Six quantum particles joined as a network of 10 bonds: bounds from springs

Six distinguishable particles of mass 1, except that numbers 1 and 6 have mass 10, move in the two-dimensional continuum at zero total momentum. They are bonded along 12, 15, 16, 23, 24, 25, 26, 34, 45, 56, and H = Σpᵢ²/2mᵢ + Σ_bonds v(r), with ħ = 1. Bound the ground-state energy E for v = −1/r and v = r.

Bounds are rounded outwards (lower ones down, upper ones up), and the constants in their formulas in the safe direction. Percentages come from the printed numbers.

If the kinetic energy is at least Σap², with each p conjugate to its bond, then E is at least the sum of the lowest levels e(a) of ap² + v. The naive split divides each particle's 1/2m equally among its bonds. Any springs kr²/2 on the bonds give a split that wastes nothing: if their ground state has ⟨r²⟩ = D on a bond, then a = kD²/2 and p = Σₗ⟨rₗ·r⟩pₗ/⟨r²⟩ (optimized Hall–Post). In the tables D, a and e are rounded down in turn, and sums count each bond of a row. For k = 1 the normal modes' z = ω² solve (5z − 2)(5z⁴ − 71z³ + 342z² − 625z + 312) = 0, and are 0.400, 0.783, 2.94, 4.64, 5.83, so Σω = ΣD ≈ 7.80.
bonds | naive a | D | a
12, 26 | 1/60 + 1/10 = 7/60 | 0.62523 | 0.19545
15, 56 | 1/60 + 1/8 = 17/120 | 0.65102 | 0.21191
16 | 1/60 + 1/60 = 1/30 | 0.31622 | 0.04999
23 | 1/10 + 1/4 = 7/20 | 1.04458 | 0.54557
24 | 1/10 + 1/6 = 4/15 | 0.93094 | 0.43332
25 | 1/10 + 1/8 = 9/40 | 0.86762 | 0.37638
34 | 1/4 + 1/6 = 5/12 | 1.09693 | 0.60162
45 | 1/6 + 1/8 = 7/24 | 0.99351 | 0.49353

For v = −1/r, scaling gives e(a) = −1/a. The best springs obey k ∝ 1/D^(3/2), solved by iteration (0.06 s) and rounded.
bond | naive e | e at k = 1 | tuned k | D | a | e
12 (×2) | −8.572 | −5.117 | 0.073 | 2.4696 | 0.2226 | −4.493
15 (×2) | −7.059 | −4.719 | 0.07 | 2.5445 | 0.2266 | −4.414
16 | −30.000 | −20.005 | 1 | 0.4320 | 0.0933 | −10.719
23 | −2.858 | −1.833 | 0.009 | 9.9846 | 0.4486 | −2.230
24 | −3.750 | −2.308 | 0.015 | 7.1955 | 0.3883 | −2.576
25 | −4.445 | −2.657 | 0.033 | 4.1997 | 0.2910 | −3.437
34 | −2.400 | −1.663 | 0.0071 | 11.6961 | 0.4856 | −2.060
45 | −3.429 | −2.027 | 0.014 | 7.3532 | 0.3784 | −2.643
Summing over bonds gives E ≥ −78.144 (naive), −50.165 (k = 1) and −41.479 (tuned k). Parabolas α + 154 kr²/2 that touch v lie above it, so envelope theory gives Σα + Σω ≤ −31.105 + 1.672 × √154, and E ≤ −10.356. A Gaussian with variances sD has ⟨H⟩ ≤ 0.41781/s − 7.3773/√s, so E ≤ −32.565 at s = 0.0128. Write it as exp(−ρ²/4s). Any function of this hyperradius ρ sees at most −0.16713∇² − 21.526/ρ in 10 dimensions, the operator that reproduces those terms, so E ≤ −34.228. A sum of 50 Gaussians reaches −38.173 (10 s).
Thus −41.479 ≤ E ≤ −38.173. Relative to the best upper bound, the three splits fall short by 105%, 31% and 8.7%, and the envelope misses by 73%. Tuning the springs closes 72% of the gap left at k = 1.

For v = r, scaling gives e(a) ≥ 1.73721 a^(1/3). The best springs obey k ∝ 1/√D, solved by iteration (0.05 s) and rounded.
bond | naive e | e at k = 1 | tuned k | D | a | e
12 (×2) | 0.848 | 1.00816 | 0.67 | 0.77942 | 0.20351 | 1.02183
15 (×2) | 0.905 | 1.03570 | 0.65 | 0.81554 | 0.21615 | 1.04256
16 | 0.559 | 0.63995 | 1 | 0.34710 | 0.06023 | 0.68096
23 | 1.224 | 1.41950 | 0.48 | 1.48365 | 0.52829 | 1.40435
24 | 1.118 | 1.31458 | 0.52 | 1.28850 | 0.43166 | 1.31290
25 | 1.056 | 1.25428 | 0.55 | 1.13935 | 0.35698 | 1.23234
34 | 1.297 | 1.46653 | 0.47 | 1.58201 | 0.58814 | 1.45550
45 | 1.152 | 1.37285 | 0.5 | 1.37068 | 0.46969 | 1.35038
Summing over bonds gives E ≥ 9.912 (naive), 11.55541 (k = 1) and 11.56521 (tuned k). Parabolas α + 2.03 kr²/2 that touch v lie above it, so envelope theory gives Σα + Σω ≤ 4.191 + 5.890 × √2.03, and E ≤ 12.583. A Gaussian with variances sD has ⟨H⟩ ≤ 1.4724/s + 12.546 √s, so E ≤ 11.609 at s = 0.381. Functions of its hyperradius see at most −0.58896∇² + 4.0677 ρ in 10 dimensions, so E ≤ 11.597. A sum of 50 Gaussians reaches 11.584 (13 s).
Thus 11.56521 ≤ E ≤ 11.584. Relative to the best upper bound, the three splits fall short by 14%, 0.25% and 0.16%, and the envelope misses by 8.6%. Tuning the springs closes 34% of the gap left at k = 1.